Raising a lower bound with dressed operators: 6 electrons in 5 orbitals of [H₃C···H···H]⁻ with H1 1.31 Å from C and 1.01 Å from H6

The reacting complex [H₃C···H···H]⁻, with H1 1.31 Å from C and 1.01 Å from H6, in a straight line. Bond lengths in Å: C–H4 1.08. We keep 6 electrons in 5 localized RHF/def2-SVP orbitals, and freeze the other 6. Filled in the mean field: 1 = σ(C–H4), 2 = σ(H1–C), 3 = σ(H1–H6). Empty: 4 = σ*(C–H4), 5 = σ*(C–H1–H6).

Let a_p and b_p remove an up and a down electron from orbital p, and E_pq = a_p†a_q + b_p†b_q. Then H = Σ h_pq E_pq + ½ Σ (pq|rs) (E_pq E_rs − δ_qr E_ps) is defined by these rounded integrals, with h_pq = h_qp and (pq|rs) = (qp|rs) = (rs|pq). Any others are set to zero. That can drop small repulsion integrals, apart from their mean field, which we add to h. With that and the rounding, this H is only a model of the active space. Energies are in millihartree.
h11 = −2297, h22 = −2283, h33 = −1678, h44 = −1475, h55 = −1472, h12 = −151, h13 = 18, h14 = −201, h15 = −63, h23 = −181, h24 = −45, h25 = −36, h34 = 4, h35 = 201, h45 = −15
(11|11) = 678, (11|22) = 408, (11|33) = 204, (11|44) = 621, (11|55) = 336, (22|22) = 617, (22|33) = 320, (22|44) = 433, (22|55) = 538, (33|33) = 539, (33|44) = 209, (33|55) = 450, (44|44) = 624, (44|55) = 356, (55|55) = 608
(12|12) = 21, (14|14) = 148, (15|15) = 11, (23|23) = 18, (24|24) = 25, (25|25) = 119, (35|35) = 88, (45|45) = 13
(11|12) = 17, (11|14) = −10, (11|15) = 10, (11|23) = −11, (11|24) = 27, (11|25) = 84, (11|34) = −7, (11|35) = −52, (22|12) = 28, (22|13) = −8, (22|14) = 93, (22|15) = 18, (22|23) = 22, (22|25) = 28, (22|35) = −96, (33|12) = 9, (33|13) = −6, (33|14) = 22, (33|15) = 8, (33|23) = 29, (33|25) = −84, (33|34) = 10, (33|35) = 55, (33|45) = 9, (44|12) = 12, (44|14) = 6, (44|15) = 7, (44|23) = −12, (44|24) = 17, (44|25) = 94, (44|34) = −6, (44|35) = −55, (55|12) = 19, (55|13) = −8, (55|14) = 71, (55|15) = 15, (55|23) = 47, (55|25) = −67, (55|35) = −69
(12|14) = 9, (12|15) = 14, (12|24) = 18, (12|45) = 12, (14|24) = −7, (14|25) = 35, (14|35) = −16, (15|24) = 12, (15|45) = 10, (23|25) = −39, (23|35) = −21, (24|45) = 16, (25|35) = 10

E₀ is the lowest energy of this finite-basis H for 6 electrons with total spin 0. ⟨H⟩ is linear in the moments γ_pq = ⟨E_pq⟩ and Γ(pq|rs) = ⟨E_pq E_rs⟩ − δ_qr γ_ps, the spin-free one- and two-electron reduced density matrices (RDMs). As H is real, we can take the state to be real, with γ_pq = γ_qp and Γ(pq|rs) = Γ(rs|pq) = Γ(qp|sr). Minimizing ⟨H⟩ over all values of the moments that meet a chosen set of necessary conditions is a semidefinite program, and gives a lower bound (the variational 2-RDM method, or bootstrap).

Our operators are the excitations E_pq, the triplet excitations M_pq = √6 b_p†a_q, the singlet pairs S_pq = b_q a_p + b_p a_q, the triplet pairs T_pq = √6 a_q a_p, the hole pairs S† and T†, and c_p = √2 a_p and c†. The square roots only clear fractions. Averaging a state over all directions of its spin leaves γ and Γ unchanged, so we always do so, for trial states too. Then γ and Γ determine the averages of our operators' products, through ⟨a_p†a_q⟩ = γ_pq/2, ⟨a_p†b_r†b_s a_q⟩ = [2Γ(pq|rs) + Γ(ps|rq)]/6 and ⟨a_p†a_r†a_s a_q⟩ = [Γ(pq|rs) − Γ(ps|rq)]/6, and the same with a and b exchanged.

The N-representability conditions that we impose are:
- Sum rules, two for the number of electrons and one for the total spin: Σ γ_pp = 6, Σ_r Γ(pq|rr) = 5γ_pq and Σ_r Γ(pr|rq) = −γ_pq.
- The square O†O has ⟨O†O⟩ ≥ 0 for every real combination O of the operators in a chosen basis, so that their moment matrix ⟨A†B⟩ is positive semidefinite. It has a block for each type of operator, and the constant 1 counts as type E. Complete blocks give the P (S, T), Q (S†, T†) and G (E, M) conditions.

For a cubic operator O, the three-body terms cancel in the anticommutator {O†, O} = O†O + OO†, which we take as its square. So ⟨{O†, O}⟩ ≥ 0 is one more condition on the same moments (Erdahl). Cubic operators in the basis get blocks of their own, with entries ⟨{A†, B}⟩. The blocks Ec and Ma hold the products E_pq c_r (spin 1/2) and M_pq a_r (spin 3/2), and if complete they give the T2 condition. Sc and Ta hold S_pq c_r (spin 1/2) and T_pq a_r (spin 3/2), and give T1. Not all are independent, as S_pq c_r + S_qr c_p + S_rp c_q = 0.

This H is small enough to diagonalize, so we do that first. To make a trial state, we take the main kets of the exact lowest state, and optimize and round their amplitudes. This trial state, which we don't normalize, gives an upper bound. In its kets, pq creates the singlet pair a_p†b_q† + a_q†b_p†, and pp creates a_p†b_p†.
ψ = 1000|11 22 33⟩ − 86|22 33 44⟩ − 68|11 33 55⟩ − 52|11 22 55⟩ − 19|14 25 33⟩ − 14|11 33 44⟩ − 10|15 24 33⟩ − 9|12 33 44⟩ + 9|14 22 35⟩ + 7|33 44 55⟩ − 5|11 25 33⟩ − 4|11 22 35⟩ − 4|22 33 55⟩ + 4|22 44 55⟩ − 3|12 33 55⟩ + 3|14 22 55⟩ − 2|11 23 44⟩ + 2|11 33 45⟩ − 2|14 33 55⟩ + |22 33 45⟩ + |25 33 44⟩
Its energy is U ≈ −7060.386, and its correlation energy, counted from its first ket, is 28. The orbitals hold 1.98, 1.99, 1.99, 0.02 and 0.02 electrons. By the gap we mean U minus the lower bound, and by a gain or loss a rise or fall of the lower bound. We also use E₀ to judge our progress and decide when to stop.

We start with every linear and quadratic operator in the basis. The bound is then −7061.489.

The solver's cost grows with the size of the moment matrix, so here we add dressed operators: fixed combinations of up to 7 terms, each of which takes only one row. To find candidates, we take the matrix that each cubic block would have if it were complete, as 1 − θ times its value at the minimizer plus θ times its value in ψ. We search it for small submatrices with a negative eigenvalue, and round the lowest eigenvectors of the most promising. There are three ways to use each: imposing only its own square, adding it to the basis as one operator, so that it can mix with the others in its block, and adding each of its terms separately. Each way includes the one before. At each step we try each candidate as one operator, and keep the one that gains most. Afterwards we compare the three ways for the winner and a random sample of the others. Choices are made before rounding, and ties or very near ties are broken arbitrarily. Gains, losses and computed bounds follow from the rounded gaps, so a very small gain or loss shows as zero. Moments, matrix entries, weights and other diagnostics are each rounded from unrounded values, so they can disagree in the last digits, or show as zero when small. Numbers are computed in floating point unless they are called proved. Proved bounds are rounded outwards, and the windows between them come from the printed numbers, as do percentages. By the minimizer we mean the optimal moments, taken near their analytic centre if they aren't unique.

The dual solution is a certificate: it writes ⟨H⟩ as the bound plus nonnegative terms, such as weighted squares. A term's slack is its value in ψ, so the slacks add up to the gap and show where the bound, or ψ, falls short. In a tight certificate, an operator's square can therefore have a large weight only if the operator nearly annihilates ψ. A certificate's split into squares isn't unique, so squares that we quote in different places can come from different splits. If a square averages to −v at the minimizer, forcing it up to zero should raise the bound by about kv²/2, where k is its stiffness. A new operator often gains more than that, since it allows other squares too. One extra solve gives the stiffness of every square: 1/k = gᵀ(∇²Φ)⁻¹g, where g is the gradient of that average with respect to the independent moments, and Φ = −μ Σ log det is the interior-point solver's barrier, summed over the blocks and scalar inequalities, at the central path's point with μ = gap/200.

Step 1. The gap is 1.103. We try 16 candidates, and show 5.
Slack in each block or other part of the certificate, leaving out any that rounds to zero: E 0.63, M 0.12, S 0.06, S† 0.12, T† 0.17.
Terms with most slack, taking at most one from each block: the square of E21 + 0.75 E54 + 0.74 E11 − 1.26 + … with weight 50 has 0.43; the square of T14† − 0.13 T25† + 0.07 T35† − 0.06 T15† + … with weight 161 has 0.16; the square of M22 + 0.89 M35 + 0.78 M25 + 0.45 M55 + … with weight 42 has 0.09.
The minimizer has Γ(12|54) = −0.0112 (−0.0089 in ψ; coefficient 24 in ⟨H⟩, counting every term with this moment) and Γ(12|12) = 0.0037 (0.0029 in ψ; coefficient 21 in ⟨H⟩). For A = M22a4, B = M11a4, C = M12a5 and D = M21a5,
⟨{A†, A}⟩ = 3γ22 − 3Γ(22|22) − Γ(22|44) − 2Γ(24|42) = 0.0033
⟨{A†, B}⟩ = −Γ(11|22) − 2Γ(12|21) = −0.0023, ⟨{B†, B}⟩ = 3γ11 − 3Γ(11|11) − Γ(11|44) − 2Γ(14|41) = 0.002
⟨{A†, C}⟩ = −2Γ(12|45) − Γ(15|42) = 0.0022, ⟨{B†, C}⟩ = Γ(12|45) − Γ(15|42) = −0.0002, ⟨{C†, C}⟩ = 3γ11 − 2Γ(11|22) − 2Γ(11|55) − Γ(12|21) − Γ(15|51) + Γ(22|55) − Γ(25|52) = 0.000
⟨{A†, D}⟩ = Γ(12|54) − Γ(14|52) = −0.0202, ⟨{B†, D}⟩ = −2Γ(12|54) − Γ(14|52) = 0.0136, ⟨{C†, D}⟩ = −3Γ(12|12) = −0.0111, ⟨{D†, D}⟩ = 3γ22 − 2Γ(11|22) + Γ(11|55) − Γ(12|21) − Γ(15|51) − 2Γ(22|55) − Γ(25|52) = 0.070
So O = A − 0.9B + 0.9C + 0.6D has ⟨{O†, O}⟩ = −0.012, against 0.0042 in ψ.
θ | O | ⟨{O†, O}⟩ | in ψ | k | kv²/2 | gain from its square | as one operator | as separate terms
0 | M22a4 − 0.9 M11a4 + 0.7 M12a5 + 0.5 M21a5 | −0.010 | 0.0029 | 4800 | 0.24 | 0.172 | 0.172 | 0.280
0.7 | M22a4 − 0.9 M11a4 + 0.8 M12a5 + 0.5 M21a5 − 0.02 M41a2 + 0.01 M42a3 | −0.012 | 0.0009 | 4500 | 0.32 | 0.227 | 0.227 | 0.417
0 | M22a4 − 0.9 M11a4 + 0.9 M12a5 + 0.6 M21a5 | −0.012 | 0.0042 | 3800 | 0.27 | 0.181 | 0.181 | 0.280
0 | S55c2 − 0.1 S44c2 + 0.06 S33c2 | −0.0037 | 0.0019 | 13000 | 0.089 | 0.097 | 0.097 | 0.114
0.7 | S55c2 − 0.24 S44c2 + 0.1 S55c1 + 0.05 S33c2 − 0.02 S11c2 + 0.01 S22c1 | −0.0064 | 0.00067 | 10000 | 0.20 | 0.196 | 0.196 | 0.223
We keep M22a4 − 0.9 M11a4 + 0.8 M12a5 + 0.5 M21a5 − 0.02 M41a2 + 0.01 M42a3. Since M21a5 puts an electron into the nearly full σ(H1–C), and its adjoint puts an electron into the nearly full σ(C–H4), both nearly annihilate ψ, and its square averages to only 0.071 there.

Step 2. The gap is 0.876. We try 14 candidates, and show 5.
The minimizer has γ55 = 0.0167 (0.0161 in ψ) and Γ(15|42) = −0.0011 (0.0000 in ψ; coefficient 24 in ⟨H⟩). For A = S55c2, B = S14c5 and C = S33c2,
⟨{A†, A}⟩ = 8 − 4γ22 − 8γ55 + 4Γ(22|55) + 4Γ(55|55) = 0.0217
⟨{A†, B}⟩ = −2Γ(12|45) − 2Γ(15|42) = 0.0048, ⟨{B†, B}⟩ = 4 − 2γ11 − 2γ44 − 2γ55 + 2Γ(11|44) + Γ(11|55) + 2Γ(14|41) + Γ(44|55) = 0.007
⟨{A†, C}⟩ = 4Γ(35|35) = −0.427, ⟨{B†, C}⟩ = 0, ⟨{C†, C}⟩ = 8 − 4γ22 − 8γ33 + 4Γ(22|33) + 4Γ(33|33) = 7.93
So O = A − 0.5B + 0.05C has ⟨{O†, O}⟩ = −0.0042, against 0.0015 in ψ.
θ | O | ⟨{O†, O}⟩ | in ψ | k | kv²/2 | gain from its square | as one operator | as separate terms
0 | E51c4 − 0.1 E31c1 | −0.0023 | 0.0013 | 33000 | 0.087 | 0.065 | 0.065 | 0.066
0 | M21a2 − 0.8 M41a4 | −0.0050 | 0.00021 | 10000 | 0.13 | 0.071 | 0.078 | 0.114
0 | M51a4 − 0.9 M11a2 + 0.5 M11a3 | −0.0074 | 0.0019 | 10000 | 0.27 | 0.163 | 0.163 | 0.181
0 | S55c2 − 0.5 S14c5 + 0.05 S33c2 | −0.0042 | 0.0015 | 19000 | 0.17 | 0.150 | 0.150 | 0.156
0.7 | S55c2 + 0.7 S15c4 − 0.4 S14c5 − 0.2 S44c2 − 0.1 S44c3 + 0.05 S33c2 − 0.02 S11c2 | −0.011 | 0.0011 | 7000 | 0.42 | 0.293 | 0.293 | 0.415
We keep S55c2 + 0.7 S15c4 − 0.4 S14c5 − 0.2 S44c2 − 0.1 S44c3 + 0.05 S33c2 − 0.02 S11c2. To see why S55c2 and S33c2 go together, note that S55c2|11 22 55⟩ = S33c2|11 22 33⟩. These kets have amplitudes −52 and 1000 in ψ, so they cancel in S55c2 + 0.052 S33c2. Its square averages to 0.0026 in ψ, against 0.024 for S55c2 alone.

Step 3. The gap is 0.583. We try 15 candidates, and show 6.
The minimizer has Γ(45|54) = −0.0029 (0.0003 in ψ; coefficient 13 in ⟨H⟩) and Γ(11|55) = 0.026 (0.030 in ψ). For A = S45c1, B = S24c1, C = S44c2 and D = S44c3,
⟨{A†, A}⟩ = 4 − 2γ11 − 2γ44 − 2γ55 + Γ(11|44) + Γ(11|55) + 2Γ(44|55) + 2Γ(45|54) = 0.0047
⟨{A†, B}⟩ = −2γ25 + Γ(11|25) + 2Γ(24|45) + 2Γ(25|44) = −0.0016, ⟨{B†, B}⟩ = 4 − 2γ11 − 2γ22 − 2γ44 + Γ(11|22) + Γ(11|44) + 2Γ(22|44) + 2Γ(24|42) = −0.0002
⟨{A†, C}⟩ = 2Γ(12|54) = −0.0220, ⟨{B†, C}⟩ = 2γ14 + 2Γ(12|24) − 2Γ(14|44) = 0.000, ⟨{C†, C}⟩ = 8 − 4γ22 − 8γ44 + 4Γ(22|44) + 4Γ(44|44) = 0.094
⟨{A†, D}⟩ = 2Γ(13|54) = 0.009, ⟨{B†, D}⟩ = 2Γ(13|24) = 0.000, ⟨{C†, D}⟩ = −4γ23 + 4Γ(23|44) = 0.001, ⟨{D†, D}⟩ = 8 − 4γ33 − 8γ44 + 4Γ(33|44) + 4Γ(44|44) = 0.07
So O = A + 0.7B + 0.2C − 0.1D has ⟨{O†, O}⟩ = −0.0038, against 0.00049 in ψ.
θ | O | ⟨{O†, O}⟩ | in ψ | k | kv²/2 | gain from its square | as one operator | as separate terms
0 | E14c3 − E32c5 − 0.7 E35c2 + 0.1 E41c3 + 0.08 E52c3 + 0.01 E53c2 | −0.0041 | 0.0071 | 1100 | 0.009 | 0.008 | 0.008 | 0.023
0 | M21a2 + 0.3 M51a5 | −0.0011 | 0.00032 | 96000 | 0.058 | 0.041 | 0.044 | 0.086
0 | M51a5 + 0.3 M52a4 − 0.2 M53a4 | −0.0028 | 0.0010 | 13000 | 0.051 | 0.048 | 0.053 | 0.078
0 | M21a2 − 0.7 M41a4 | −0.0028 | 0.00024 | 7800 | 0.031 | 0.025 | 0.029 | 0.059
0 | S45c1 + 0.7 S24c1 + 0.2 S44c2 − 0.1 S44c3 | −0.0038 | 0.00049 | 10000 | 0.072 | 0.049 | 0.085 | 0.096
0.7 | S45c1 + 0.8 S11c4 − 0.8 S15c4 + 0.7 S24c1 + 0.2 S44c2 − 0.1 S22c4 | −0.0089 | 0.00037 | 630 | 0.025 | 0.018 | 0.020 | 0.072
We keep S45c1 + 0.7 S24c1 + 0.2 S44c2 − 0.1 S44c3. Since S44c3 takes an electron from the nearly empty σ*(C–H4), and its adjoint puts an electron into the nearly full σ(H1–H6), both nearly annihilate ψ, and its square averages to only 0.083 there.

Step 4. The gap is 0.498. We try 16 candidates, and show 6.
For A = M21a2 and B = M51a5,
⟨{A†, A}⟩ = 3γ22 − Γ(11|22) − 2Γ(12|21) − 3Γ(22|22) = −0.0002
⟨{A†, B}⟩ = −Γ(22|55) − 2Γ(25|52) = −0.0018, ⟨{B†, B}⟩ = 3γ55 − Γ(11|55) − 2Γ(15|51) − 3Γ(55|55) = 0.005
So O = A + 0.3B has ⟨{O†, O}⟩ = −0.00083, against 0.00032 in ψ.
θ | O | ⟨{O†, O}⟩ | in ψ | k | kv²/2 | gain from its square | as one operator | as separate terms
0 | E32c5 + 0.7 E13c4 − 0.5 E14c3 − 0.1 E41c3 − 0.08 E52c3 − 0.06 E43c1 − 0.06 E53c2 | −0.0052 | 0.0087 | 720 | 0.010 | 0.006 | 0.006 | 0.018
0 | M21a2 + 0.3 M51a5 | −0.00083 | 0.00032 | 77000 | 0.027 | 0.024 | 0.026 | 0.039
0 | M13a4 − M32a5 + 0.5 M44a5 − 0.1 M31a5 + 0.08 M41a3 + 0.06 M52a3 | −0.0086 | 0.010 | 370 | 0.014 | 0.008 | 0.014 | 0.039
0.7 | M31a2 + 0.8 M51a5 + 0.7 M21a3 − 0.5 M41a4 + 0.4 M52a4 − 0.2 M53a4 + 0.1 M12a3 | −0.012 | 0.0010 | 1500 | 0.11 | 0.076 | 0.079 | 0.120
0.7 | M51a5 + 0.7 M31a2 + 0.5 M21a3 + 0.3 M52a4 − 0.2 M53a4 | −0.0061 | 0.00089 | 4500 | 0.084 | 0.072 | 0.080 | 0.102
0 | S44c3 + 0.9 S14c5 + 0.6 S45c3 − 0.2 S44c2 + 0.08 S11c3 | −0.0065 | 0.017 | 200 | 0.004 | 0.002 | 0.015 | 0.050
We keep M51a5 + 0.7 M31a2 + 0.5 M21a3 + 0.3 M52a4 − 0.2 M53a4.

Step 5. The gap is 0.418. We try 14 candidates, and show 5.
Slack by part: E 0.153, M 0.045, S 0.042, S† 0.040, T† 0.033, Ma 0.049, Sc 0.056.
Terms with most slack: the square of E14 − 0.32 E25 − 0.29 E11 + 0.31 + … with weight 268 has 0.08; the square of S55c2 + 0.7 S15c4 − 0.58 S45c1 − 0.41 S24c1 + … with weight 44 has 0.05; the square of S55 + 0.51 S44 − 0.15 S14 + 0.08 S22 + … with weight 67 has 0.034.
The minimizer has Γ(24|42) = −0.0167 (−0.0162 in ψ; coefficient 25 in ⟨H⟩). For A = M21a2 and B = M41a4,
⟨{A†, A}⟩ = 3γ22 − Γ(11|22) − 2Γ(12|21) − 3Γ(22|22) = −0.0002
⟨{A†, B}⟩ = −Γ(22|44) − 2Γ(24|42) = 0.0020, ⟨{B†, B}⟩ = 3γ44 − Γ(11|44) − 2Γ(14|41) − 3Γ(44|44) = 0.0020
So O = A − 0.6B has ⟨{O†, O}⟩ = −0.0019, against 0.00029 in ψ.
θ | O | ⟨{O†, O}⟩ | in ψ | k | kv²/2 | gain from its square | as one operator | as separate terms
0 | E24c1 + 0.1 E44c4 + 0.01 E42c1 | −0.00058 | 0.00052 | 30000 | 0.005 | 0.005 | 0.005 | 0.006
0 | M21a2 − 0.6 M41a4 + 0.4 M21a4 − 0.4 M31a3 − 0.1 M21a5 − 0.1 M53a4 | −0.0033 | 0.00093 | 6800 | 0.037 | 0.033 | 0.033 | 0.058
0 | M21a2 − 0.6 M41a4 | −0.0019 | 0.00029 | 10000 | 0.018 | 0.014 | 0.017 | 0.028
0.7 | M21a2 − 0.1 M52a4 − 0.005 M51a2 | −0.0013 | 0.00007 | 46000 | 0.039 | 0.030 | 0.031 | 0.042
0 | S55c2 + 0.6 S24c1 − 0.3 S14c2 − 0.3 S44c2 + 0.1 S55c1 + 0.05 S33c2 − 0.02 S11c2 | −0.0031 | 0.0018 | 5700 | 0.027 | 0.024 | 0.049 | 0.076
We keep S55c2 + 0.6 S24c1 − 0.3 S14c2 − 0.3 S44c2 + 0.1 S55c1 + 0.05 S33c2 − 0.02 S11c2. Note that S44c2|22 33 44⟩ = S11c2|11 22 33⟩. These kets have amplitudes −86 and 1000 in ψ, so they cancel in S44c2 + 0.086 S11c2. Its square averages to 0.037 in ψ, against 0.10 for S44c2 alone.

Step 6. The gap is 0.369. We try 14 candidates, and show 6.
The minimizer has Γ(22|24) = 0.005 (0.000 in ψ; coefficient 0 in ⟨H⟩) and γ24 = 0.004 (0.000 in ψ; coefficient −90 in ⟨H⟩). For A = M21a2, B = M21a4 and C = M41a4,
⟨{A†, A}⟩ = 3γ22 − Γ(11|22) − 2Γ(12|21) − 3Γ(22|22) = 0.0002
⟨{A†, B}⟩ = Γ(11|24) − Γ(12|41) − 3Γ(22|24) = −0.0009, ⟨{B†, B}⟩ = 3γ22 − 2Γ(11|22) + Γ(11|44) − Γ(12|21) − Γ(14|41) − 2Γ(22|44) − Γ(24|42) = 0.0006
⟨{A†, C}⟩ = −Γ(22|44) − 2Γ(24|42) = 0.0016, ⟨{B†, C}⟩ = 3γ24 − 2Γ(11|24) − Γ(12|41) − 3Γ(24|44) = 0.0004, ⟨{C†, C}⟩ = 3γ44 − Γ(11|44) − 2Γ(14|41) − 3Γ(44|44) = 0.0018
So O = A + 0.6B − 0.6C has ⟨{O†, O}⟩ = −0.0022, against 0.00070 in ψ.
θ | O | ⟨{O†, O}⟩ | in ψ | k | kv²/2 | gain from its square | as one operator | as separate terms
0 | E15c3 + E25c3 − 0.7 E23c5 + 0.11 E52c3 + 0.05 E53c2 + 0.04 E41c3 | −0.00091 | 0.0015 | 3900 | 0.002 | 0.002 | 0.002 | 0.002
0 | M54a5 + 0.8 M51a4 + 0.5 M41a4 − 0.5 M51a5 + 0.4 M11a4 − 0.3 M52a4 − 0.1 M31a5 | −0.0049 | 0.0014 | 1700 | 0.020 | 0.018 | 0.019 | 0.041
0 | M21a2 + 0.6 M21a4 − 0.6 M41a4 | −0.0022 | 0.00070 | 4900 | 0.012 | 0.010 | 0.012 | 0.021
0 | M21a2 − 0.5 M41a4 − 0.3 M22a5 − 0.1 M21a5 | −0.0014 | 0.00051 | 12000 | 0.012 | 0.008 | 0.010 | 0.020
0.7 | S55c3 + 0.6 S14c5 − 0.2 S25c3 + 0.2 S45c3 − 0.1 S44c2 + 0.07 S22c3 + 0.06 S44c3 | −0.0019 | 0.00031 | 10000 | 0.018 | 0.015 | 0.021 | 0.051
0.7 | S55c3 − 0.2 S25c3 + 0.2 S45c3 + 0.1 S14c5 + 0.067 S22c3 | −0.00093 | 0.00016 | 13000 | 0.006 | 0.004 | 0.017 | 0.028
We keep S55c3 + 0.6 S14c5 − 0.2 S25c3 + 0.2 S45c3 − 0.1 S44c2 + 0.07 S22c3 + 0.06 S44c3. Note that S55c3|11 33 55⟩ = S22c3|11 22 33⟩. These kets have amplitudes −68 and 1000 in ψ, so they cancel in S55c3 + 0.068 S22c3. Its square averages to 0.00038 in ψ, against 0.037 for S55c3 alone.

Step 7. The gap is 0.348. We try 13 candidates, and show 5.
The minimizer has Γ(15|51) = −0.0164 (−0.0158 in ψ; coefficient 11 in ⟨H⟩) and Γ(11|23) = 0.0012 (0.0005 in ψ; coefficient −22 in ⟨H⟩). For A = E15c3, B = E15c2, C = E45c5 and D = E15c5,
⟨{A†, A}⟩ = 2γ11 − Γ(11|33) + 2Γ(15|51) + Γ(33|55) = 0.00005
⟨{A†, B}⟩ = −Γ(11|23) + Γ(23|55) = −0.00021, ⟨{B†, B}⟩ = 2γ11 − Γ(11|22) + 2Γ(15|51) + Γ(22|55) = 0.00031
⟨{A†, C}⟩ = −Γ(13|54) − Γ(14|53) = 0.0021, ⟨{B†, C}⟩ = −Γ(12|54) − Γ(14|52) = 0.0011, ⟨{C†, C}⟩ = γ44 − Γ(44|55) + Γ(55|55) = 0.030
⟨{A†, D}⟩ = −Γ(11|35) − Γ(13|51) + Γ(35|55) = 0.007, ⟨{B†, D}⟩ = −Γ(11|25) − Γ(12|51) + Γ(25|55) = 0.010, ⟨{C†, D}⟩ = γ14 − Γ(14|55) = 0.00, ⟨{D†, D}⟩ = γ11 − Γ(11|55) + Γ(55|55) = 1.97
So O = A + 0.6B − 0.1C − 0.01D has ⟨{O†, O}⟩ = −0.00041, against 0.00083 in ψ.
θ | O | ⟨{O†, O}⟩ | in ψ | k | kv²/2 | gain from its square | as one operator | as separate terms
0 | E15c2 + 0.6 E15c3 + 0.1 E21c5 + 0.1 E25c1 − 0.1 E45c5 + 0.05 E44c5 | −0.00070 | 0.00086 | 11000 | 0.003 | 0.002 | 0.002 | 0.003
0 | E15c3 + 0.6 E15c2 − 0.1 E45c5 − 0.01 E15c5 | −0.00041 | 0.00083 | 13000 | 0.001 | 0.001 | 0.001 | 0.001
0.7 | E15c2 + 0.16 E25c1 + 0.15 E21c5 − 0.07 E45c2 + 0.05 E44c5 + 0.01 E43c2 − 0.007 E51c2 | −0.00076 | 0.00017 | 17000 | 0.005 | 0.004 | 0.004 | 0.005
0 | M21a2 − 0.7 M41a4 | −0.0015 | 0.00024 | 9500 | 0.011 | 0.009 | 0.011 | 0.018
0 | M54a5 + 0.6 M51a4 + 0.5 M11a4 + 0.5 M22a4 + 0.1 M21a5 − 0.1 M31a5 − 0.1 M52a4 | −0.0036 | 0.0010 | 4300 | 0.028 | 0.026 | 0.028 | 0.052
We keep M54a5 + 0.6 M51a4 + 0.5 M11a4 + 0.5 M22a4 + 0.1 M21a5 − 0.1 M31a5 − 0.1 M52a4.

Step 8. The gap is 0.320. We try 13 candidates, and show 6.
The minimizer has Γ(24|42) = −0.0167 (−0.0162 in ψ; coefficient 25 in ⟨H⟩). For A = E24c1, B = E34c1, C = E44c4 and D = E42c1,
⟨{A†, A}⟩ = 2γ22 − Γ(11|22) + Γ(11|44) + 2Γ(24|42) = 0.00021
⟨{A†, B}⟩ = 2γ23 − Γ(11|23) + 2Γ(24|43) = 0.0004, ⟨{B†, B}⟩ = 2γ33 − Γ(11|33) + Γ(11|44) + 2Γ(34|43) = 0.001
⟨{A†, C}⟩ = −Γ(12|44) − Γ(14|42) = −0.0021, ⟨{B†, C}⟩ = −Γ(13|44) − Γ(14|43) = 0.000, ⟨{C†, C}⟩ = γ44 = 0.017
⟨{A†, D}⟩ = 2Γ(24|24) = −0.046, ⟨{B†, D}⟩ = 2Γ(24|34) = 0.00, ⟨{C†, D}⟩ = Γ(14|24) = 0.02, ⟨{D†, D}⟩ = 2γ44 + Γ(11|22) − Γ(11|44) + 2Γ(24|42) = 3.95
So O = A − 0.2B + 0.1C + 0.01D has ⟨{O†, O}⟩ = −0.00065, against 0.00038 in ψ.
θ | O | ⟨{O†, O}⟩ | in ψ | k | kv²/2 | gain from its square | as one operator | as separate terms
0 | E24c1 − 0.2 E34c1 + 0.1 E44c4 + 0.01 E42c1 | −0.00065 | 0.00038 | 37000 | 0.008 | 0.007 | 0.007 | 0.008
0 | M21a2 − 0.8 M41a4 | −0.0017 | 0.00021 | 7100 | 0.010 | 0.008 | 0.016 | 0.023
0 | M54a5 + 0.6 M11a4 − 0.5 M51a4 + 0.4 M22a4 + 0.2 M21a5 − 0.1 M31a5 + 0.01 M24a5 | −0.0022 | 0.00092 | 4500 | 0.011 | 0.008 | 0.015 | 0.030
0 | M54a5 + 0.6 M11a4 − 0.5 M51a4 − 0.1 M31a5 | −0.0014 | 0.0012 | 4400 | 0.004 | 0.004 | 0.008 | 0.018
0.7 | M54a5 + 0.7 M11a4 + 0.6 M22a4 − 0.3 M51a4 + 0.2 M21a5 − 0.12 M31a5 + 0.01 M24a5 | −0.0024 | 0.00039 | 5200 | 0.015 | 0.012 | 0.016 | 0.030
0.7 | S15c4 + 0.9 S11c4 − 0.14 S22c4 − 0.06 S44c3 − 0.006 S55c4 | −0.0019 | 0.00020 | 4000 | 0.007 | 0.006 | 0.008 | 0.029
We keep M21a2 − 0.8 M41a4.

Step 9. The gap is 0.304. We try 13 candidates, and show 4.
The minimizer has γ15 = 0.004 (0.000 in ψ; coefficient −126 in ⟨H⟩). For A = S15c4, B = S11c4 and C = S22c4,
⟨{A†, A}⟩ = 4 − 2γ11 − 2γ44 − 2γ55 + Γ(11|44) + 2Γ(11|55) + 2Γ(15|51) + Γ(44|55) = 0.0000
⟨{A†, B}⟩ = −4γ15 + 4Γ(11|15) + 2Γ(15|44) = −0.00058, ⟨{B†, B}⟩ = 8 − 8γ11 − 4γ44 + 4Γ(11|11) + 4Γ(11|44) = 0.0010
⟨{A†, C}⟩ = 4Γ(12|52) = 0.0011, ⟨{B†, C}⟩ = 4Γ(12|12) = 0.0089, ⟨{C†, C}⟩ = 8 − 8γ22 − 4γ44 + 4Γ(22|22) + 4Γ(22|44) = 0.10
So O = A + 0.8B − 0.1C has ⟨{O†, O}⟩ = −0.00093, against 0.00061 in ψ.
θ | O | ⟨{O†, O}⟩ | in ψ | k | kv²/2 | gain from its square | as one operator | as separate terms
0 | M21a4 − 0.01 M41a2 | −0.00044 | 0.00024 | 72000 | 0.007 | 0.007 | 0.011 | 0.015
0 | S15c4 + 0.8 S11c4 − 0.1 S22c4 | −0.00093 | 0.00061 | 4700 | 0.002 | 0.002 | 0.008 | 0.013
0.7 | S11c4 + 0.9 S15c4 − 0.7 S45c1 − 0.15 S22c4 − 0.14 S44c2 + 0.05 S23c4 − 0.01 S55c4 | −0.0023 | 0.00024 | 2400 | 0.006 | 0.006 | 0.009 | 0.031
0.7 | S15c4 − 0.7 S45c1 + 0.6 S11c4 − 0.16 S44c2 − 0.08 S22c4 | −0.0017 | 0.00027 | 4200 | 0.006 | 0.006 | 0.011 | 0.026
We keep M21a4 − 0.01 M41a2. Note that M21a4|11 33 44⟩ = −M41a2|11 22 33⟩. These kets have amplitudes −14 and 1000 in ψ, so they cancel in M21a4 − 0.014 M41a2. Its square averages to 0.00015 in ψ, against 0.0013 for M21a4 alone.

Step 10. The gap is 0.293. We try 12 candidates, and show 6.
The minimizer has Γ(12|44) = 0.0044 (0.0037 in ψ; coefficient 24 in ⟨H⟩) and Γ(15|51) = −0.01610 (−0.01577 in ψ; coefficient 11 in ⟨H⟩). For A = M54a5, B = M11a4, C = M21a4 and D = M33a4,
⟨{A†, A}⟩ = 3γ55 − Γ(44|55) − 2Γ(45|54) − 3Γ(55|55) = 0.0016
⟨{A†, B}⟩ = Γ(11|55) + 2Γ(15|51) = −0.00167, ⟨{B†, B}⟩ = 3γ11 − 3Γ(11|11) − Γ(11|44) − 2Γ(14|41) = 0.0019
⟨{A†, C}⟩ = Γ(12|55) + 2Γ(15|52) = 0, ⟨{B†, C}⟩ = 3γ12 − 3Γ(11|12) − 2Γ(12|44) − Γ(14|42) = −0.00105, ⟨{C†, C}⟩ = 3γ22 − 2Γ(11|22) + Γ(11|44) − Γ(12|21) − Γ(14|41) − 2Γ(22|44) − Γ(24|42) = 0.0009
⟨{A†, D}⟩ = Γ(33|55) + 2Γ(35|53) = 0.0011, ⟨{B†, D}⟩ = −Γ(11|33) − 2Γ(13|31) = −0.0003, ⟨{C†, D}⟩ = −Γ(12|33) − 2Γ(13|32) = 0.0003, ⟨{D†, D}⟩ = 3γ33 − 3Γ(33|33) − Γ(33|44) − 2Γ(34|43) = 0.0014
So O = A + 0.9B + 0.8C − 0.5D has ⟨{O†, O}⟩ = −0.0015, against 0.00072 in ψ.
θ | O | ⟨{O†, O}⟩ | in ψ | k | kv²/2 | gain from its square | as one operator | as separate terms
0 | E15c3 − 0.13 E45c5 − 0.1 E12c5 + 0.05 E25c3 − 0.01 E42c2 − 0.005 E33c3 | −0.00021 | 0.00043 | 45000 | 0.001 | 0.001 | 0.001 | 0.002
0 | M54a5 − 0.9 M51a4 + 0.8 M11a4 + 0.6 M41a4 − 0.1 M31a5 − 0.1 M41a5 + 0.02 M24a5 | −0.0032 | 0.0013 | 1500 | 0.008 | 0.007 | 0.018 | 0.063
0.7 | M54a5 + 0.9 M11a4 − 0.1 M31a5 + 0.01 M41a2 + 0.005 M24a5 + 0.004 M34a5 | −0.0012 | 0.00019 | 8100 | 0.006 | 0.006 | 0.011 | 0.032
0 | M54a5 + 0.9 M11a4 + 0.8 M21a4 − 0.5 M33a4 | −0.0015 | 0.00072 | 7200 | 0.008 | 0.008 | 0.017 | 0.029
0 | M21a2 − 0.8 M41a4 − 0.5 M11a4 | −0.00043 | 0.00028 | 33000 | 0.003 | 0.004 | 0.010 | 0.017
0.7 | S15c4 + 0.7 S11c4 − 0.1 S22c4 − 0.06 S44c3 + 0.04 S23c4 − 0.005 S55c4 | −0.0011 | 0.00014 | 5700 | 0.003 | 0.003 | 0.007 | 0.022
We keep M54a5 − 0.9 M51a4 + 0.8 M11a4 + 0.6 M41a4 − 0.1 M31a5 − 0.1 M41a5 + 0.02 M24a5.

Step 11. The gap is 0.275. We try 11 candidates, and show 5.
θ | O | ⟨{O†, O}⟩ | in ψ | k | kv²/2 | gain from its square | as one operator | as separate terms
0 | M21a4 + 0.7 M11a4 + 0.7 M54a5 − 0.6 M33a4 + 0.1 M12a4 | −0.00066 | 0.00015 | 20000 | 0.004 | 0.006 | 0.027 | 0.048
0 | M11a4 + M54a5 + 0.9 M21a4 − 0.9 M33a4 | −0.00090 | 0.00056 | 7300 | 0.003 | 0.004 | 0.014 | 0.026
0 | M41a4 + 0.6 M31a4 − 0.14 M52a4 | −0.00044 | 0.00032 | 7100 | 0.001 | 0.001 | 0.005 | 0.019
0.7 | S55c2 + 0.9 S44c1 + 0.5 S15c4 − 0.35 S45c2 − 0.15 S44c2 + 0.052 S33c2 + 0.02 S22c1 | −0.0011 | 0.00038 | 24000 | 0.015 | 0.017 | 0.024 | 0.045
0 | S45c1 + 0.2 S44c2 + 0.1 S35c2 − 0.07 S44c3 | −0.00018 | 0.00017 | 99000 | 0.002 | 0.002 | 0.009 | 0.020
We keep M21a4 + 0.7 M11a4 + 0.7 M54a5 − 0.6 M33a4 + 0.1 M12a4.

Step 12. The gap is 0.248. We try 11 candidates, and show 5.
Terms with most slack: the square of E14 + 0.17 E25 − 0.13 E35 − 0.25 + … with weight 427 has 0.05; the square of S55c2 − 0.84 S45c1 + 0.46 S55c3 − 0.45 S44c2 + … with weight 24 has 0.026; the square of M51a5 + 0.7 M31a2 − 0.67 M54a5 + 0.5 M21a3 + … with weight 27 has 0.024.
θ | O | ⟨{O†, O}⟩ | in ψ | k | kv²/2 | gain from its square | as one operator | as separate terms
0 | M22a4 + 0.25 M21a5 − 0.1 M42a5 − 0.06 M52a4 − 0.01 M41a2 | −0.00053 | 0.00044 | 81000 | 0.011 | 0.011 | 0.024 | 0.039
0.7 | M41a4 − 0.9 M31a3 − 0.8 M51a5 + 0.4 M31a4 − 0.3 M52a4 + 0.006 M24a5 − 0.004 M51a2 | −0.0013 | 0.00023 | 2800 | 0.002 | 0.002 | 0.011 | 0.038
0 | M21a2 − 0.4 M12a5 + 0.3 M22a4 − 0.14 M52a4 | −0.00041 | 0.00022 | 49000 | 0.004 | 0.005 | 0.016 | 0.030
0 | S55c2 + 0.3 S25c4 − 0.3 S45c2 − 0.18 S44c2 + 0.05 S33c2 − 0.01 S11c2 + 0.01 S22c1 | −0.00085 | 0.00040 | 28000 | 0.010 | 0.008 | 0.015 | 0.037
0 | S55c2 − 0.5 S45c2 − 0.17 S44c2 + 0.05 S33c2 − 0.01 S11c2 + 0.01 S22c1 | −0.00074 | 0.00039 | 29000 | 0.008 | 0.006 | 0.015 | 0.036
We keep M22a4 + 0.25 M21a5 − 0.1 M42a5 − 0.06 M52a4 − 0.01 M41a2.

Step 13. The gap is 0.224. We try 10 candidates, and show 6.
Slack by part: E 0.067, M 0.017, S 0.016, S† 0.024, T† 0.012, Ma 0.052, Sc 0.036.
θ | O | ⟨{O†, O}⟩ | in ψ | k | kv²/2 | gain from its square | as one operator | as separate terms
0 | M41a4 + 0.8 M31a4 − 0.6 M51a5 − 0.3 M52a4 + 0.1 M53a4 | −0.0012 | 0.00081 | 1700 | 0.001 | 0.002 | 0.005 | 0.026
0 | M41a4 + 0.7 M31a4 − 0.1 M52a4 | −0.00051 | 0.00046 | 5000 | 0.001 | 0.001 | 0.005 | 0.017
0.7 | M41a4 + 0.7 M31a4 + 0.3 M32a5 − 0.12 M52a4 − 0.016 M52a3 | −0.00081 | 0.00014 | 5000 | 0.002 | 0.002 | 0.005 | 0.020
0 | M33a4 − 0.2 M31a2 − 0.2 M32a3 − 0.17 M21a3 − 0.14 M31a5 | −0.000093 | 0.00027 | 60000 | <0.001 | 0.000 | 0.008 | 0.015
0 | S55c2 − 0.5 S45c2 − 0.18 S44c2 + 0.05 S33c2 − 0.01 S11c2 + 0.01 S22c1 | −0.00055 | 0.00039 | 35000 | 0.005 | 0.005 | 0.012 | 0.028
0.7 | S55c3 + 0.1 S15c4 − 0.1 S25c3 + 0.067 S22c3 − 0.006 S12c3 + 0.005 S11c3 | −0.00039 | 0.000066 | 130000 | 0.010 | 0.010 | 0.020 | 0.032
We keep S55c3 + 0.1 S15c4 − 0.1 S25c3 + 0.067 S22c3 − 0.006 S12c3 + 0.005 S11c3.

Step 14. The gap is 0.204. We try 9 candidates, and show 6.
θ | O | ⟨{O†, O}⟩ | in ψ | k | kv²/2 | gain from its square | as one operator | as separate terms
0 | M41a4 − 0.8 M21a4 + 0.8 M31a4 − 0.6 M31a3 − 0.4 M51a5 − 0.2 M52a4 + 0.01 M41a2 | −0.0023 | 0.00085 | 1500 | 0.004 | 0.003 | 0.008 | 0.029
0.7 | M41a4 + 0.6 M31a4 + 0.3 M32a5 − 0.12 M52a4 − 0.014 M52a3 | −0.00083 | 0.00012 | 6400 | 0.002 | 0.002 | 0.007 | 0.025
0.7 | M41a4 + 0.6 M31a4 + 0.3 M32a5 − 0.13 M52a4 − 0.015 M52a3 | −0.00086 | 0.00011 | 6400 | 0.002 | 0.002 | 0.007 | 0.025
0 | M41a4 + 0.7 M31a4 + 0.4 M51a5 | −0.00032 | 0.00065 | 6800 | <0.001 | 0.000 | 0.005 | 0.013
0 | S24c5 + 0.7 S23c5 − 0.5 S34c5 + 0.2 S13c4 | −0.00033 | 0.00089 | 4100 | <0.001 | 0.000 | 0.002 | 0.005
0 | S45c1 + 0.5 S14c5 − 0.1 S12c4 + 0.1 S44c2 | −0.000050 | 0.000054 | 370000 | <0.001 | 0.000 | 0.005 | 0.011
We keep M41a4 − 0.8 M21a4 + 0.8 M31a4 − 0.6 M31a3 − 0.4 M51a5 − 0.2 M52a4 + 0.01 M41a2.

Step 15. The gap is 0.196. We try 8 candidates, and show 6.
θ | O | ⟨{O†, O}⟩ | in ψ | k | kv²/2 | gain from its square | as one operator | as separate terms
0 | M51a5 − 0.6 M41a4 + 0.3 M31a4 + 0.3 M52a4 − 0.15 M53a4 − 0.01 M24a5 + 0.005 M51a2 | −0.00072 | 0.00050 | 14000 | 0.004 | 0.003 | 0.011 | 0.032
0 | M41a4 − 0.9 M51a5 − 0.35 M52a4 + 0.14 M53a4 | −0.00053 | 0.00048 | 14000 | 0.002 | 0.002 | 0.008 | 0.022
0 | M21a2 − 0.9 M41a4 − 0.3 M11a4 + 0.1 M11a5 | −0.00014 | 0.00021 | 94000 | 0.001 | 0.001 | 0.003 | 0.014
0 | M21a2 − 0.9 M41a4 − 0.3 M11a4 | −0.000080 | 0.00014 | 200000 | 0.001 | 0.001 | 0.004 | 0.008
0 | S45c1 − 0.6 S14c5 − 0.4 S23c5 + 0.4 S44c2 − 0.3 S24c1 − 0.16 S44c3 + 0.01 S11c2 | −0.00060 | 0.00080 | 7800 | 0.001 | 0.001 | 0.003 | 0.016
0 | S15c4 + 0.5 S14c5 − 0.1 S14c2 − 0.1 S34c1 − 0.1 S44c2 | −0.000071 | 0.000069 | 240000 | 0.001 | 0.001 | 0.005 | 0.010
We keep M51a5 − 0.6 M41a4 + 0.3 M31a4 + 0.3 M52a4 − 0.15 M53a4 − 0.01 M24a5 + 0.005 M51a2.

Step 16. The gap is 0.185. We try 6 candidates.
Terms with most slack: the square of E14 + 0.22 E25 − 0.19 E35 − 0.32 + … with weight 427 has 0.044; the square of M22a4 − 0.98 M21a4 − 0.88 M51a5 + 0.63 M21a2 + … with weight 26 has 0.019; the square of S55c2 + 0.77 S55c3 − 0.7 S45c1 + 0.59 S15c4 + … with weight 13 has 0.014.
θ | O | ⟨{O†, O}⟩ | in ψ | k | kv²/2 | gain from its square | as one operator | as separate terms
0 | M21a4 + 0.3 M44a5 − 0.2 M31a4 − 0.1 M11a3 − 0.01 M41a2 − 0.004 M24a5 | −0.00025 | 0.00026 | 160000 | 0.005 | 0.006 | 0.012 | 0.032
0 | M21a4 + 0.3 M44a5 − 0.01 M41a2 − 0.004 M24a5 | −0.00018 | 0.00020 | 240000 | 0.004 | 0.005 | 0.010 | 0.016
0.7 | M22a5 − 0.7 M21a4 − 0.5 M22a4 + 0.2 M31a4 − 0.16 M12a4 − 0.014 M51a2 + 0.01 M41a2 | −0.00067 | 0.000081 | 63000 | 0.014 | 0.013 | 0.016 | 0.035
0.7 | M22a5 − 0.8 M21a4 − 0.5 M22a4 − 0.16 M12a4 − 0.015 M51a2 + 0.012 M41a2 | −0.00065 | 0.00011 | 57000 | 0.012 | 0.011 | 0.017 | 0.032
0 | S55c2 + 0.3 S25c4 − 0.3 S45c2 − 0.2 S44c2 + 0.05 S33c2 − 0.01 S11c2 + 0.01 S22c1 | −0.00070 | 0.00045 | 32000 | 0.008 | 0.007 | 0.014 | 0.026
0 | S55c2 − 0.6 S45c2 − 0.2 S44c2 + 0.05 S33c2 − 0.01 S11c2 + 0.01 S22c1 | −0.00067 | 0.00046 | 24000 | 0.005 | 0.005 | 0.012 | 0.025
We keep M22a5 − 0.8 M21a4 − 0.5 M22a4 − 0.16 M12a4 − 0.015 M51a2 + 0.012 M41a2. Note that M22a4|14 25 33⟩ = M51a2|11 22 33⟩. These kets have amplitudes −19 and 1000 in ψ, so they cancel in M22a4 + 0.019 M51a2. Its square averages to 0.0028 in ψ, against 0.0050 for M22a4 alone.

Step 17. The gap is 0.168. We try 6 candidates.
θ | O | ⟨{O†, O}⟩ | in ψ | k | kv²/2 | gain from its square | as one operator | as separate terms
0 | M21a4 + 0.3 M44a5 − 0.2 M11a3 − 0.1 M22a3 − 0.01 M41a2 − 0.003 M24a5 | −0.00026 | 0.00028 | 150000 | 0.005 | 0.004 | 0.013 | 0.025
0 | M21a4 + 0.3 M44a5 − 0.1 M11a3 − 0.01 M41a2 | −0.00015 | 0.00015 | 220000 | 0.002 | 0.002 | 0.010 | 0.018
0 | S55c2 − 0.2 S44c2 + 0.12 S55c1 + 0.05 S33c2 − 0.014 S11c2 + 0.008 S22c1 + 0.006 S33c1 | −0.00029 | 0.00029 | 53000 | 0.002 | 0.002 | 0.007 | 0.017
0 | S55c2 − 0.3 S35c2 − 0.23 S44c2 + 0.06 S55c1 + 0.05 S33c2 − 0.017 S11c2 | −0.00018 | 0.00056 | 18000 | <0.001 | 0.000 | 0.002 | 0.011
0 | S14c5 + 0.4 S23c5 − 0.2 S35c2 − 0.18 S44c2 + 0.12 S44c3 | −0.00015 | 0.00065 | 15000 | <0.001 | 0.000 | 0.003 | 0.009
0 | S14c5 + 0.5 S23c5 − 0.18 S44c2 + 0.12 S44c3 | −0.000089 | 0.00063 | 21000 | <0.001 | 0.000 | 0.003 | 0.009
We keep M21a4 + 0.3 M44a5 − 0.2 M11a3 − 0.1 M22a3 − 0.01 M41a2 − 0.003 M24a5.

With 17 dressed operators, the bound is −7060.541 and the gap is 0.155. We stop here to keep the program small. The operators' squares alone would leave a gap of 0.330, and their separate terms (46 operators) would leave 0.112.
For comparison, a greedy search with up to 17 plain operators picks these, with the gap after each: M11a4, M12a5, M21a5 and M22a4 → 0.823; M41a2 → 0.719; M21a2 and M41a4 → 0.568; M52a4 → 0.527; M42a3 → 0.496; M11a2, M51a4 and M54a5 → 0.392; M24a5 → 0.350; M21a4 → 0.316; M42a5 → 0.283; M31a5 → 0.265; M22a5 → 0.246.

Completing every cubic block would leave a gap of 0.028.

The sum-of-squares certificate for the conditions that we chose, rounded to rational numbers and verified in exact arithmetic, proves E₀ ≥ −7060.541. These are some of its main squares:
weight | operator | slack
453 | E14 + 0.2 E25 + 0.12 E22 − 0.4 + … | 0.039
216 | S33† + 0.19 S35† + 0.15 S23† + 0.05 S55† + … | 0.004
146 | S22† + 0.23 S12† + 0.17 S11† + 0.14 S25† + … | 0.005
110 | S11† + 0.09 S12† + 0.09 S44† + 0.07 S13† + … | 0.002
71 | M35 + 0.45 M25 + 0.19 M55 + 0.17 M44 + … | 0.005
43 | M14 + 0.42 M25 + 0.24 M11 + 0.23 M55 + … | 0.004

With the trial state, we have proved −7060.541 ≤ E₀ ≤ −7060.385, a window of 0.156, or 0.56% of ψ's correlation energy. Our earlier diagonalization gave E₀ ≈ −7060.412, so the lower bound is off by 0.129 and the upper by 0.027.